The three lowest ³D levels of H⁻, with the repulsion screened at κ = 0.03

Two electrons move in continuous space around a fixed nucleus of charge 1. In atomic units,
H = p₁²/2 + p₂²/2 − 1/r₁ − 1/r₂ + exp(−0.03r₁₂)/r₁₂.
The ³D sector has L = 2, even parity and antisymmetry in the positions of 1 and 2. Its continuum starts at E∞ = −0.5, the 1s energy of H. Enclose its lowest levels E₁ ≤ E₂ ≤ E₃, relative to the binding energies Bₖ = E∞ − Eₖ, taking the bound on E₄ from a homotopy.

Bounds and the final ranges are rounded outwards (lower ends down, upper ends up), but Ritz values along the path to the nearest. Gaps, shortfalls and margins come from the printed numbers, unless stated otherwise.

The start. Dropping exp(−0.03r₁₂)/r₁₂ leaves the hydrogenic H(0), whose lowest ³D levels are at least −0.555556 (1s3d), −0.531250 (1s4d), −0.520000 (1s5d), −0.513889 (1s6d), −0.510205 (1s7d), −0.507813 (1s8d), −0.506173 (1s9d), −0.505000 (1s10d), −0.504133 (1s11d), −0.503473 (1s12d) and −0.502959 (1s13d).

The homotopy. H(t) = H(0) + t × exp(−0.03r₁₂)/r₁₂ increases with t, so a lower bound on a level holds for all later t. Each step picks a t at which level j is still under the known bound ρ on level j + 1, and bounds level j by Temple's inequality, Eⱼ ≥ ⟨H⟩ − σ²/(ρ − ⟨H⟩), for a function of 179 terms with variance σ². It starts from H(0)'s level 7, and rounds each bound down:
t | known | ⟨H(t)⟩ | σ² | new
0.405 | E₇ ≥ −0.506173 | −0.5062091 | 1.82e-9 | E₆ ≥ −0.50626
0.78 | E₆ ≥ −0.50626 | −0.5062694 | 2.217e-10 | E₅ ≥ −0.506293
1 | E₅ ≥ −0.506293 | −0.5069203 | 5.20e-11 | E₄ ≥ −0.506921
So the index falls from 7 to 4, and that level's Ritz value at t = 1 is −0.506920.

The lowest Ritz values along the path, in the homotopy's space of 179 terms:
t | E₁ | E₂ | E₃ | E₄ | E₅
0 | −0.555556 | −0.531250 | −0.520000 | −0.513889 | −0.510204
0.25 | −0.537439 | −0.522780 | −0.515538 | −0.511322 | −0.508615
0.5 | −0.525272 | −0.516995 | −0.512359 | −0.509392 | −0.507357
0.75 | −0.518080 | −0.513273 | −0.510142 | −0.507955 | −0.506371
1 | −0.514213 | −0.510971 | −0.508640 | −0.506920 | −0.505630

Temple and Lehmann. Take the bound on E₄ as ρ = −0.506921. No level lies between E₃ and ρ, so (H − E₃)(H + 0.506921) ≥ 0. Any ψ with ⟨H⟩ < −0.506921 and variance σ² then gives E₃ ≥ ⟨H⟩ − σ²/(−0.506921 − ⟨H⟩). Temple's bound uses the third Rayleigh–Ritz function, and Lehmann's the function that maximizes the right-hand side, among
ψ = [w₂²P(Ω) + w₁w₂P(Ω − 2) + w₁²P(Ω − 4)] exp(−r₁ − 0.1r₂) + [w₂²P(Ω − 2) + w₁w₂P(Ω − 3)] exp(−r₁ − r₂) − (1 ↔ 2),
where wⱼ = xⱼ + iyⱼ, and each P(n) is any polynomial of degree n in r₁, r₂, r₁₂ (absent for n < 0). The table gives the Ritz upper bound, that function's variance, the two lower bounds, and the gap from Lehmann to Ritz.
Ω | terms | Ritz | σ² | Temple | Lehmann | gap/B₃ | seconds
1 | 4 | −0.0118 | 0.0838 | – | – | – | 0.04
2 | 12 | −0.5040 | 1.43e-4 | – | – | – | 0.1
3 | 28 | −0.50853 | 7.96e-6 | −0.5135 | −0.5098 | 0.15 | 0.3
4 | 57 | −0.508559 | 4.67e-6 | −0.5115 | −0.508657 | 0.011 | 0.7
5 | 103 | −0.508635 | 4.49e-8 | −0.508662 | −0.508647 | 0.0014 | 2
6 | 171 | −0.5086392 | 3.27e-7 | −0.50883 | −0.5086409 | 2.0e-4 | 3
Up to Ω = 2 the Ritz value exceeds −0.506921, so no lower bound is given. Interval arithmetic certifies −0.5086409 ≤ E₃ ≤ −0.5086392, and the upper bound gives the scale B₃ ≈ 0.008639.

A certificate of 12 terms:
ψ = (1 − 0.36r₂ − 0.015r₁₂ + 0.016r₂² + 0.0023r₁r₂ − 0.0023r₁r₁₂ + 0.00036r₁₂² − 0.00017r₂³ − 0.000026r₁r₂² + 0.000026r₁r₁₂² − 0.0000026r₁₂³) w₂² exp(−r₁ − 0.1r₂) + (−3.1r₂) w₂² exp(−r₁ − r₂) − (1 ↔ 2)
has ⟨H⟩ ≈ −0.50865 and σ² ≈ 1.98e-6. Subtracting 1.98e-6/0.001729 gives E₃ ≥ −0.5098, which is 0.13 B₃ short of the upper bound. Refitting without each term in turn, with unrounded coefficients, multiplies the shortfall by 1.3, 1.9, 1.2, 2.0, 1.1, 1.1, 1.2, 2.1, 1.1, 1.1, 1.1, 1.1.

Uncertified moments of three trial functions for E₃, where a cusp is the mean logarithmic slope of ψ at contact:
function | Ritz, Ω = 3 | Lehmann, Ω = 3 | Ritz, Ω = 6
⟨r₁⟩ = ⟨r₂⟩ | 38.63 | 40.97 | 39.15
⟨r₁₂⟩ | 75.78 | 80.45 | 76.82
⟨1/r₁₂⟩ | 0.01911 | 0.01697 | 0.01754
cusp in r₁ (Kato's value: −1) | −1.000 | −1.000 | −1.000

Level 2. The lower bound on E₃, rounded down, now serves as ρ = −0.50865, with
ψ = [w₂²P(Ω) + w₁w₂P(Ω − 2) + w₁²P(Ω − 4)] exp(−r₁ − 0.13r₂) + [w₂²P(Ω − 2) + w₁w₂P(Ω − 3)] exp(−r₁ − r₂) − (1 ↔ 2).
Ω | terms | Ritz | σ² | Temple | Lehmann | gap/B₂ | seconds
1 | 4 | −0.504 | 1.66e-4 | – | – | – | 0.03
2 | 12 | −0.51034 | 2.29e-5 | −0.524 | −0.5142 | 0.35 | 0.1
3 | 28 | −0.510964 | 1.00e-6 | −0.51140 | −0.511035 | 0.0065 | 0.2
4 | 57 | −0.5109674 | 4.36e-7 | −0.51116 | −0.5109748 | 6.7e-4 | 0.4
5 | 103 | −0.51097113 | 3.79e-9 | −0.5109728 | −0.51097210 | 8.8e-5 | 1
6 | 171 | −0.51097116 | 4.64e-9 | −0.5109732 | −0.51097139 | 2.1e-5 | 3
Up to Ω = 1 the Ritz value exceeds −0.50865, so no lower bound is given. So −0.51097139 ≤ E₂ ≤ −0.51097116, and the upper bound gives the scale B₂ ≈ 0.01097.

A certificate of 11 terms:
ψ = (1 − 0.0852r₂ + 0.0246r₁₂ + 0.0163r₂² − 0.00745r₁r₂ + 0.00744r₁r₁₂ − 0.000556r₁₂² − 0.000378r₂³ + 0.0000943r₁r₂² − 0.0000942r₁r₁₂² + 0.000004r₁₂³) w₂² exp(−r₁ − 0.13r₂) − (1 ↔ 2)
has ⟨H⟩ ≈ −0.5109444 and σ² ≈ 2.654e-7. Subtracting 2.654e-7/0.0022944 gives E₂ ≥ −0.511061, which is 0.0082 B₂ short of the upper bound. Refitted without each term in turn, the shortfall grows by factors of 3.2, 1.5, 2.0, 10, 2.3, 2.3, 1.5, 36, 1.7, 1.7, 1.2.

What mattered for E₂. With the space at Ω = 5 restricted in one way at a time, the unrounded bounds lie this far from the unrounded Ritz value at Ω = 6, in units of B₂:
restriction | terms | Ritz above | Lehmann below
full space | 103 | 3.1e-6 | 8.5e-5
without exp(−r₁ − r₂) | 80 | 5.4e-6 | 3.4e-4
no r₁₂ in P | 46 | 1.5e-4 | 0.0024
even powers of r₁₂ in P | 65 | 1.2e-5 | 9.0e-4
P linear in r₁₂ | 75 | 3.4e-6 | 1.6e-4
P quadratic in r₁₂ | 91 | 3.1e-6 | 8.5e-5
only the factor w₂² | 76 | 3.6e-6 | 1.7e-4

Level 1. The lower bound on E₂, rounded down, now serves as ρ = −0.51098, with
ψ = [w₂²P(Ω) + w₁w₂P(Ω − 2) + w₁²P(Ω − 4)] exp(−r₁ − 0.17r₂) + [w₂²P(Ω − 2) + w₁w₂P(Ω − 3)] exp(−r₁ − r₂) − (1 ↔ 2).
Ω | terms | Ritz | σ² | Temple | Lehmann | gap/B₁ | seconds
0 | 1 | −0.508 | 1.53e-4 | – | – | – | 0.02
1 | 4 | −0.5132 | 2.51e-5 | −0.525 | −0.5193 | 0.43 | 0.04
2 | 12 | −0.51410 | 5.78e-6 | −0.5160 | −0.51438 | 0.020 | 0.2
3 | 28 | −0.5142100 | 3.97e-7 | −0.51434 | −0.5142195 | 6.7e-4 | 0.3
4 | 57 | −0.514212945 | 2.313e-9 | −0.51421367 | −0.51421348 | 3.8e-5 | 0.8
5 | 103 | −0.514212947 | 4.57e-10 | −0.51421309 | −0.514213005 | 4.1e-6 | 2
6 | 171 | −0.5142129481 | 3.66e-11 | −0.514212960 | −0.5142129537 | 3.9e-7 | 4
Up to Ω = 0 the Ritz value exceeds −0.51098, so no lower bound is given. At Ω = 2, by the unrounded values, Lehmann gives up about 1.1e-4 in ⟨H⟩ to cut σ² from 5.78e-6 to 1.15e-6. So −0.5142129537 ≤ E₁ ≤ −0.5142129481, and the upper bound gives the scale B₁ ≈ 0.01421.

A certificate of 10 terms:
ψ = (r₂ + 0.17r₁₂ − 0.031r₂² − 0.046r₁r₂ + 0.046r₁r₁₂ − 0.0033r₁₂² + 0.0037r₂³ + 0.000006r₁r₂r₁₂ + 0.000041r₁₂³) w₂² exp(−r₁ − 0.17r₂) + (3r₁₂) w₂² exp(−r₁ − r₂) − (1 ↔ 2)
has ⟨H⟩ ≈ −0.5141987 and σ² ≈ 9.06e-8. Subtracting 9.06e-8/0.0032187 gives E₁ ≥ −0.514227, which is 9.9e-4 B₁ short of the upper bound. Refitted without each term in turn, the shortfall grows by factors of 15, 2.2, 2.2, 9.5, 9.3, 1.2, 33, 1.0, 1.2, 1.4.

Where the slack in E₁ is. By quadrature, each range of the larger distance holds these shares of the Ritz function's probability and variance:
max(r₁, r₂) | probability at Ω = 5 | σ² at Ω = 2 | σ² at Ω = 5
below 0.5 | < 0.1% | 0.1% | 0.4%
0.5 to 4 | < 0.1% | 43.8% | 50.5%
4 to 40 | 60.7% | 51.9% | 37.5%
40 to 90 | 39.3% | 4.2% | 11.0%
above 90 | < 0.1% | < 0.1% | 0.6%

What the starting level buys:
start at t = 0 | steps in t | E₄ ≥ | margin over E₃'s upper bound, in B₃
E₄ ≥ −0.513889 | none | −0.513889 | too low
E₅ ≥ −0.510205 | 0.38 | −0.51033 | too low
E₆ ≥ −0.507813 | 0.39, 0.755 | −0.507954 | 0.079
E₇ ≥ −0.506173 | 0.405, 0.78, 1 | −0.506921 | 0.20
E₈ ≥ −0.505 | 0.41, 0.795, 1, 1 | −0.506921 | 0.20
E₉ ≥ −0.504133 | 0.415, 0.8, 1, 1, 1 | −0.506921 | 0.20
E₁₀ ≥ −0.503473 | 0.415, 0.805, 1, 1, 1, 1 | −0.506921 | 0.20
E₁₁ ≥ −0.502959 | 0.415, 0.805, 1, 1, 1, 1, 1 | −0.506921 | 0.20

What follows. One unit of energy is about 27.211 eV, and the approximate values come from the lower ends. The last 2 columns show how far each lower bound falls short of the best upper one, divided by that level's scale.
k | Bₖ | ≈ Bₖ in eV | H(0) | Lehmann
1 | 0.0142129481 to 0.0142129537 | 0.387 | 2.9 | 3.9e-7
2 | 0.01097116 to 0.01097139 | 0.299 | 1.8 | 2.1e-5
3 | 0.0086392 to 0.0086409 | 0.235 | 1.3 | 2.0e-4
The fourth ³D level is bound by at most 0.0070.